Enclosing the natural occupation numbers of B₂H₄

B₂H₄ has the twofold axis z along its middle bond, and its two ends twisted by τ from the planar (yz) form. It has B–H = 1.21 Å, B–B = 1.64 Å, ∠HBB = 122° and τ = 90°. Ĥ is the Coulomb Hamiltonian of 10 electrons (4 more are frozen) in 9 orbitals: 2a² 2b₁² 1b₂² 1b₃² 3a² of Hartree–Fock (RHF) in cc-pVDZ, and the lowest 4 of the 7 virtual combinations closest to the STO-3G space. Its rounded integrals define a finite-basis problem, not the continuum one. Energies are in mEh, with totals counted from E(RHF) = −51.636 Eh. The Fock levels are 2a −741 (68% on B), 2b₁ −627 (52% on H), 1b₂ −489, 1b₃ −489, 3a −437 (78% on B), 2b₂ 200, 2b₃ 200, 3b₁ 616 (61% on B) and 4a 667 (54% on B). Percentages are uncertified weights of orbitals on sets of like atoms and, below, of vectors in excitations i → a of the RHF determinant (only the largest are listed).

ψ is the lowest of 1368 ¹A states (in D₂), and n₁ ≥ … ≥ n₉ are the eigenvalues of its spin-summed one-electron density matrix. Given sharp floors L under its energy and β under the next level, bound them from the energies E and occupations of trial states φ: configuration interaction truncated by excitation rank. Bounds are rounded outwards. Widths are taken from the printed bounds; other table entries, intermediate steps and diagnostics use unrounded values.

As an exception, sums of occupations come from their rounded bounds. The margin (±) from Weyl's inequality is rounded up.

The second ¹A level (48% 1b₃ → 2b₃), rounded down, is β = 273. A verified Cholesky factorization of Ĥ − β plus a rank-one term proves that only ψ lies below it (this step needs the whole matrix, and is not timed below). A converged Temple bound gives L ≈ −26.080. By Eckart, the angle between φ and ψ has sin²θ ≤ (E − L)/(β − L). Half of any orbital's occupation is a probability, sin²α, and no measurement separates two states by more than their angle, so α moves by at most θ. By min–max this holds for each n_k.

CISD lies 0.56709 above L, so θ ≤ arcsin √(0.56709/299.080) ≈ 0.04356. Its n₆ = 0.00875 has α = 0.0662, so ψ's lies between 2 sin²(0.0662 − θ) and 2 sin²(0.0662 + θ), in [0.001, 0.024]. Its n₅ = 1.99037 has α = 1.5014, so ψ's lies between 2 sin²(1.5014 − θ) and 2 sin²(1.5014 + θ), in [1.974, 1.999]. Weyl's inequality with the trace distance gives only n₆ = 0.0088 ± 0.0871, which does not even prove it positive. The last column divides by the uncertified true n₆ = 0.00967.
φ | dimension | ms to find φ | E − L | θ ≤ | true θ (uncertified) | n₅ of φ | of ψ | n₆ of φ | of ψ | width/n₆
RHF | 1 | <0.1 | 26.1 | 0.300 | 0.14 | 2 | [1.825, 2] | 0 | [0, 0.175] | 18
CISD | 66 | 0.3 | 0.567 | 0.0436 | 0.018 | 1.9904 | [1.974, 1.999] | 0.0088 | [0.001, 0.024] | 2.4
CISDT | 276 | 3 | 0.315 | 0.0325 | 0.011 | 1.9900 | [1.978, 1.998] | 0.0092 | [0.002, 0.021] | 2.0
CISDTQ | 717 | 22 | 0.00449 | 0.00388 | 0.0012 | 1.9896 | [1.9884, 1.9907] | 0.0097 | [0.0086, 0.0108] | 0.23
CISDTQ5 | 1116 | 95 | 0.00130 | 0.00209 | 0.00058 | 1.9896 | [1.9889, 1.9902] | 0.0097 | [0.0090, 0.0103] | 0.13

With CISDTQ5's θ ≤ 0.00209:
occupation | φ's natural orbital | in φ | α | in ψ
n₁, n₂ | degenerate | 1.9948 | 1.5199 | [1.99438, 1.99524]
n₃ | 87% 3a | 1.9938 | 1.5151 | [1.99333, 1.99427]
n₄ | 100% 2b₁ | 1.9898 | 1.4993 | [1.9891, 1.9904]
n₅ | 87% 2a | 1.9896 | 1.4985 | [1.9889, 1.9902]
n₆, n₇ | degenerate | 0.0097 | 0.0696 | [0.0090, 0.0103]
n₈ | 100% 4a | 0.0090 | 0.0671 | [0.0084, 0.0096]
n₉ | 100% 3b₁ | 0.0089 | 0.0666 | [0.0083, 0.0095]

The weak occupations, from n₆ on, add up to [0.0347, 0.0397], while 10 less the others gives [0.0346, 0.0400]. Provably none lies between 0.02 and 1.98, a common rule for choosing active orbitals. Lowering L by 0.1 would widen n₆ to [0.005, 0.016], by 1 to [0.0002, 0.0323] and by 10 to [0, 0.123].

Varying B–B, with new orbitals, CISDTQ5 gives:
B–B | E − L | β − L | θ ≤ | n₅ of φ | of ψ | n₆ of φ | of ψ
1.40 Å | 0.00286 | 312 | 0.00303 | 1.9869 (2b₁) | [1.9859, 1.9880] | 0.0124 (2b₂) | [0.0115, 0.0135]
1.64 Å | 0.00130 | 299 | 0.00209 | 1.9896 (2a) | [1.9889, 1.9902] | 0.0097 (2b₂) | [0.0090, 0.0103]
1.90 Å | 0.000794 | 296 | 0.00164 | 1.9764 (3a) | [1.9756, 1.9771] | 0.0189 (3b₁) | [0.0182, 0.0196]
2.20 Å | 0.00126 | 290 | 0.00209 | 1.9543 (3a) | [1.9530, 1.9555] | 0.0417 (3b₁) | [0.0405, 0.0430]
2.60 Å | 0.00252 | 285 | 0.00298 | 1.9041 (3a) | [1.9015, 1.9067] | 0.0926 (3b₁) | [0.0901, 0.0952]

So n₆ is lower at 1.64 Å than at any other value shown.